Bounds on Li₂H₂⁶⁺ (60° rhombus, R = 1.25 bohr) carried over from other molecules

Two electrons move in the continuum around fixed nuclei: Li(1), H(1), Li(2) and H(2) go round a rhombus of side R, whose angle at Li(1) is 60°, where R = 1.25. In atomic units Ĥ = h₁ + h₂ + 1/r₁₂, with h = −∇²/2 − 3/r_Li(1) − 1/r_H(1) − 3/r_Li(2) − 1/r_H(2). Energies omit the nuclear repulsion, 1/1.25 + 4·3/1.25 + 9/2.165 ≈ 14.557. The point group is D2h, with Li(1) at (1.08, 0, 0), H(1) at (0, 0.63, 0), Li(2) at (−1.08, 0, 0) and H(2) at (0, −0.63, 0). How well do certified results for other charges and sizes bound the energy E of its lowest singlet and triplet, with no new integral?

Bounds are rounded outwards (lower ones down, upper ones up), with L/κ and its weighted sum rounded down and the cost of missing charge up. Percentages come from the printed numbers.

Let another molecule have the certified lower bound L, and fit on some of these centres when enlarged κ times. Scaling gives κT − ΣZ/r + 1/r₁₂ ≥ L/κ with its charges Z, where T is the kinetic energy. Averaging over equivalent placings shares those charges out. From a library of solved molecules of comparable charge and size, a linear program picks some, with weights w that use no more repulsion than Ĥ has (Σw ≤ 1), and leave a share t = 1 − Σwκ ≥ 0 of T. If charges totalling z are missing once w is rounded down, they and tT are bounded like a hydrogenic atom, which costs z²/t for singlets and 5z²/(8t) for triplets. Then E is at least Σ wL/κ less that cost. Each row names a molecule, its charges and the centres that it is put on, and κ is the first two centres' distance here over that in the molecule (rounded up if irrational). The linear program is run with molecules of up to two, three and then four centres, and a run is left out if it closes under a tenth of the remaining gap to the direct upper bound below.

singlets of diatomics | L | κ | Z at Li(1) | Z at H(1) | L/κ | w
Li₂⁴⁺ (3, 3) on Li(1), Li(2) | −10.670 | 2.165064/3 ≈ 0.72169 | 3 | 0 | −14.785 | 0.6
B₂⁸⁺ (5, 5) on H(1), H(2) | −34.558 | 1.25/1 = 1.25 | 0 | 5 | −27.647 | 0.2
C₂¹⁰⁺ (6, 6) on Li(1), Li(2) | −44.857 | 2.165064/1.25 ≈ 1.73206 | 6 | 0 | −25.899 | 0.098
C₂¹⁰⁺ (6, 6) on Li(1), Li(2) | −43.354 | 2.165064/1.5 ≈ 1.44338 | 6 | 0 | −30.037 | 0.101
weighted sum |  | 0.99853726 | 2.994 | 1 | −19.9723 | 0.999

With z = 2·0.006 and t = 0.00146274, E ≥ −19.9723 − 0.0985 = −20.0708.

singlets of up to three centres | L | κ | Z at Li(1) | Z at H(1) | L/κ | w
Li₂He⁶⁺ (3, 2, 3) on Li(1), H(1), Li(2) | −13.736 | 1.25/1.5 = 5/6 | 3 | 1 | −16.484 | 0.6
Li₂He⁶⁺ (3, 2, 3) on Li(1), H(1), Li(2) | −16.755 | 1.25/1 = 1.25 | 3 | 1 | −13.404 | 0.4
weighted sum |  | 1 | 3 | 1 | −15.2520 | 1

No charge is missing, so E ≥ −15.2520.

singlets of up to four centres | L | κ | Z at Li(1) | Z at H(1) | L/κ | w
Li₂He⁶⁺ (3, 2, 3) on Li(1), H(1), Li(2) | −13.736 | 1.25/1.5 = 5/6 | 3 | 1 | −16.484 | 19/35
Be₂H⁷⁺ (4, 1, 4) on Li(1), H(1), Li(2) | −23.898 | 1.25/0.8 = 1.5625 | 4 | 0.5 | −15.295 | 4/35
Be₂Li⁹⁺ (4, 3, 4) on Li(1), H(1), Li(2) | −30.427 | 1.25/0.8 = 1.5625 | 4 | 1.5 | −19.474 | 4/35
He₂H₂⁴⁺ (2, 1, 2, 1) on Li(1), H(1), Li(2), H(2) | −8.196 | 1.25/1.5 = 5/6 | 2 | 1 | −9.836 | 8/35
weighted sum |  | 1 | 3 | 1 | −15.1703 | 1

No charge is missing, so E ≥ −15.1703. From above, the library's best singlet trial function for this shape, that of He₂H₂⁴⁺ (2, 1, 2, 1) on Li(1), H(1), Li(2), H(2), with κ = 5/6, has T ≤ 3.201, 1/r₁₂ ≤ 0.608 and Σ1/r ≥ 2.150 at Li(1)/Li(2) and 1.701 at H(1)/H(2), so E ≤ 3.201/(5/6)² + (0.608 − 6·2.150 − 2·1.701)/(5/6) ≤ −14.223.

triplets of diatomics | L | κ | Z at Li(1) | Z at H(1) | L/κ | w
Li₂⁴⁺ (3, 3) on Li(1), Li(2) | −10.670 | 2.165064/3 ≈ 0.72169 | 3 | 0 | −14.785 | 0.666
C₂¹⁰⁺ (6, 6) on H(1), H(2) | −49.728 | 1.25/0.8 = 1.5625 | 0 | 6 | −31.826 | 0.166
C₂¹⁰⁺ (6, 6) on Li(1), Li(2) | −44.837 | 2.165064/1.25 ≈ 1.73206 | 6 | 0 | −25.887 | 0.061
C₂¹⁰⁺ (6, 6) on Li(1), Li(2) | −43.352 | 2.165064/1.5 ≈ 1.44338 | 6 | 0 | −30.036 | 0.104
weighted sum |  | 0.99578772 | 2.988 | 0.996 | −19.8328 | 0.997

With z = 2·0.012 + 2·0.004 and t = 0.00421228, E ≥ −19.8328 − 0.1520 = −19.9848.

triplets of up to three centres | L | κ | Z at Li(1) | Z at H(1) | L/κ | w
He₃⁴⁺ (2, 2, 2) on Li(1), H(1), Li(2) | −7.241 | 1.25/2 = 0.625 | 2 | 1 | −11.586 | 0.258
Li₂He⁶⁺ (3, 2, 3) on Li(1), H(1), Li(2) | −13.717 | 1.25/1.5 = 5/6 | 3 | 1 | −16.461 | 0.354
Be₂Li⁹⁺ (4, 3, 4) on Li(1), H(1), Li(2) | −29.495 | 1.25/0.8 = 1.5625 | 4 | 1.5 | −18.877 | 0.258
Li₂⁴⁺ (3, 3) on Li(1), Li(2) | −11.508 | 2.165064/2 ≈ 1.08254 | 3 | 0 | −10.631 | 0.129
weighted sum |  | 0.99902266 | 2.997 | 0.999 | −15.0581 | 0.999

With z = 2·0.003 + 2·0.001 and t = 0.00097734, E ≥ −15.0581 − 0.0410 = −15.0991. From above, the library's best triplet trial function for this shape, that of He₂H₂⁴⁺ (2, 1, 2, 1) on Li(1), H(1), Li(2), H(2), with κ = 5/6, has T ≤ 3.980, 1/r₁₂ ≤ 0.465 and Σ1/r ≥ 2.344 at Li(1)/Li(2) and 1.535 at H(1)/H(2), so E ≤ 3.980/(5/6)² + (0.465 − 6·2.344 − 2·1.535)/(5/6) ≤ −14.271.

Solving this system directly shows the losses. In brackets is each bound's distance from the direct upper bound, relative to the ionization energy (the ion's ground energy, from a separate trial function, less this level's upper bound: −7.718 + 14.710 = 6.992 for ¹Ag, −7.718 + 14.648 = 6.930 for ³B₃u):

spin | direct enclosure | direct, without electron repulsion | carried lower bounds | carried upper bound
singlet | [−14.710820, −14.710788] | −15.440 (10%) | −20.0708 (77%), −15.2520 (7.7%), −15.1703 (6.6%) | −14.223 (7.0%)
triplet | [−14.6489619, −14.6489374] | −15.171 (7.5%) | −19.9848 (77%), −15.0991 (6.5%) | −14.271 (5.5%)